How much do the electrons of Re⁸⁺ repel?

The rhenium ion Re⁸⁺ has 67 electrons and a fixed nucleus, with H = Σᵢ(−½∇ᵢ² − 75/rᵢ) + W (continuum, nonrelativistic, atomic units), where W sums 1/rᵢⱼ over 2211 pairs. Bound ⟨W⟩ and ⟨Σ1/rᵢ⟩ in an exact ground state, of energy E.

Bounds are rounded outwards (lower ones down, upper ones up). The gap and percentages come from the printed numbers.

The Hartree–Fock determinant [Kr] 4d¹⁰ 4f¹⁴ 5s² 5p⁵ ²P° gives E ≤ −15768. So for any number t, a lower bound L on H + tW gives, in the ground state, t⟨W⟩ ≥ L − E ≥ L + 15768. Smearing the 67 electrons to Gaussians of width s lowers their repulsion, and their difference from a screening charge (charges q shaped like exp(−r²/a²)) has a positive Coulomb energy. Dropping that square gives Onsager's inequality W ≥ Σᵢu(rᵢ) − D, with u(r) = maxₛ[Σq erf(r/√(a² + s²))/r − 1/(√(2π)s)] and D = ΣΣqq′/√(π(a² + a′²)). That leaves independent electrons, whose lowest levels we add up. At t = 0, (q, a) = (3.6, 0.028), (13.9, 0.1), (28.5, 0.31), (20.6, 0.69) gives D ≤ 5994.47 (the unrounded sum of self-energies near 185, 771, 1045, 245 and cross terms near 544, 372, 121, 1372, 463, 876). At a few radii, with one term for each Gaussian and the smeared electron's self-energy last, adding the terms as rounded:

r | best s | u(r) | screened charge 75 − ru
0.01 | 0.014 | 125 + 155 + 104 + 34 − 28 = 390 | 71.1
0.03 | 0.018 | 96 + 150 + 103 + 34 − 22 = 361 | 64.2
0.1 | 0.039 | 35.9 + 112.9 + 99.5 + 33.4 − 10.2 = 271.5 | 47.9
0.3 | 0.092 | 12.0 + 46.3 + 77.0 + 31.4 − 4.3 = 162.4 | 26.3
1 | 0.32 | 3.60 + 13.90 + 28.46 + 19.30 − 1.25 = 64.01 | 11.0
3 | 1.3 | 1.20 + 4.63 + 9.49 + 6.84 − 0.31 = 21.85 | 9.5

Lower bounds on the filled levels of −½∇² − 75/r + u are 1s² −2437.69, 2s² −409.52, 2p⁶ −394.36, 3s² −99.00, 3p⁶ −91.68, 3d¹⁰ −77.67, 4s² −24.48, 4p⁶ −21.32, 4d¹⁰ −15.44, 4f¹⁴ −7.63, 5s² −7.48, 5p⁵ −6.43, so E ≥ −10070.57 − 5994.47 ≥ −16066. That gap, 298 or 1.9% of the upper bound's size, gets divided by t, so t can't be small, while a large t distorts the atom.

The ground state's kinetic energy is |E| (virial theorem), so rescaling it gives the sharper 2|E| − t⟨W⟩ ≤ 2√(|E||L|). As |E| − √(|E||L|) grows with |E| here, 15768 may stand for |E|. The table shows both versions.

t | L | ⟨W⟩, plain | ⟨W⟩, rescaled
−1 | −23288 | ≤ 7520 | ≤ 6790
−0.95 | −22855 | ≤ 7460 | ≤ 6770
−0.7 | −20798 | ≤ 7186 | ≤ 6690
−0.5 | −19286 | ≤ 7036 | ≤ 6683
−0.3 | −17899 | ≤ 7104 | ≤ 6879
−0.2 | −17253 | ≤ 7425 | ≤ 7258
−0.1 | −16641 | ≤ 8730 | ≤ 8613
0.07 | −15685 | ≥ 1185 | ≥ 1187
0.15 | −15280 | ≥ 3253 | ≥ 3278
0.2 | −15046 | ≥ 3610 | ≥ 3652
0.3 | −14621 | ≥ 3823 | ≥ 3895
0.5 | −13913 | ≥ 3710 | ≥ 3826
0.7 | −13322 | ≥ 3494 | ≥ 3641

At t = −0.5, with u and D multiplied by 0.5, (q, a) = (2.8, 0.024), (12.2, 0.083), (34.4, 0.24), (17.4, 0.47) gives 0.5D ≤ 3864.91 (the unrounded sum of self-energies near 65.2, 358, 984, 128 and cross terms near 223, 225, 58.4, 932, 251, 640) and, per electron, the lower bounds 1s² −2597.29, 2s² −531.86, 2p⁶ −523.40, 3s² −186.55, 3p⁶ −181.90, 3d¹⁰ −173.01, 4s² −86.51, 4p⁶ −84.02, 4d¹⁰ −79.29, 4f¹⁴ −72.74, 5s² −49.40, 5p⁵ −48.10, so H + tW ≥ −15421.00 − 3864.91 ≥ −19286. Hence ⟨W⟩ ≤ 2(15768 − √(15768 × 19286))/(−0.5) ≤ 6683.

At t = 0.3, with u and D multiplied by 1.3, (q, a) = (4.3, 0.031), (16.2, 0.12), (23.2, 0.38), (15, 1.2) gives 1.3D ≤ 5647.13 (the unrounded sum of self-energies near 309, 1134, 735, 97.2 and cross terms near 824, 384, 78.8, 1383, 296, 406) and, per electron, the lower bounds 1s² −2382.32, 2s² −373.59, 2p⁶ −355.07, 3s² −80.45, 3p⁶ −72.07, 3d¹⁰ −56.10, 4s² −15.41, 4p⁶ −12.22, 4d¹⁰ −6.54, 5s² −1.52, 5p⁶ −0.65, 13 at the edge of the continuum −0.01, so H + tW ≥ −8973.17 − 5647.13 ≥ −14621. Hence ⟨W⟩ ≥ 2(15768 − √(15768 × 14621))/0.3 ≥ 3895.

So 3895 ≤ ⟨W⟩ ≤ 6683, around the determinant's 5731. The width is 49% of that value and 9.4 times the energy gap, and rescaling removed 13% of the plain interval. The virial theorem also gives 75⟨Σ1/rᵢ⟩ = ⟨W⟩ + 2|E|, so ⟨Σ1/rᵢ⟩ is between (3895 + 31536)/75 ≥ 472 and (6683 + 32132)/75 ≤ 518. The determinant has 2 × 74.5 + 2 × 17.5 + 6 × 17.5 + 2 × 6.7 + 6 × 6.7 + 10 × 6.6 + 2 × 2.9 + 6 × 2.8 + 10 × 2.6 + 14 × 2.2 + 2 × 1.2 + 5 × 1.1 ≈ 496, subshell by subshell. The ratio of repulsion to nuclear attraction, ⟨W⟩/(⟨W⟩ + 2|E|), lies between 0.108 and 0.175.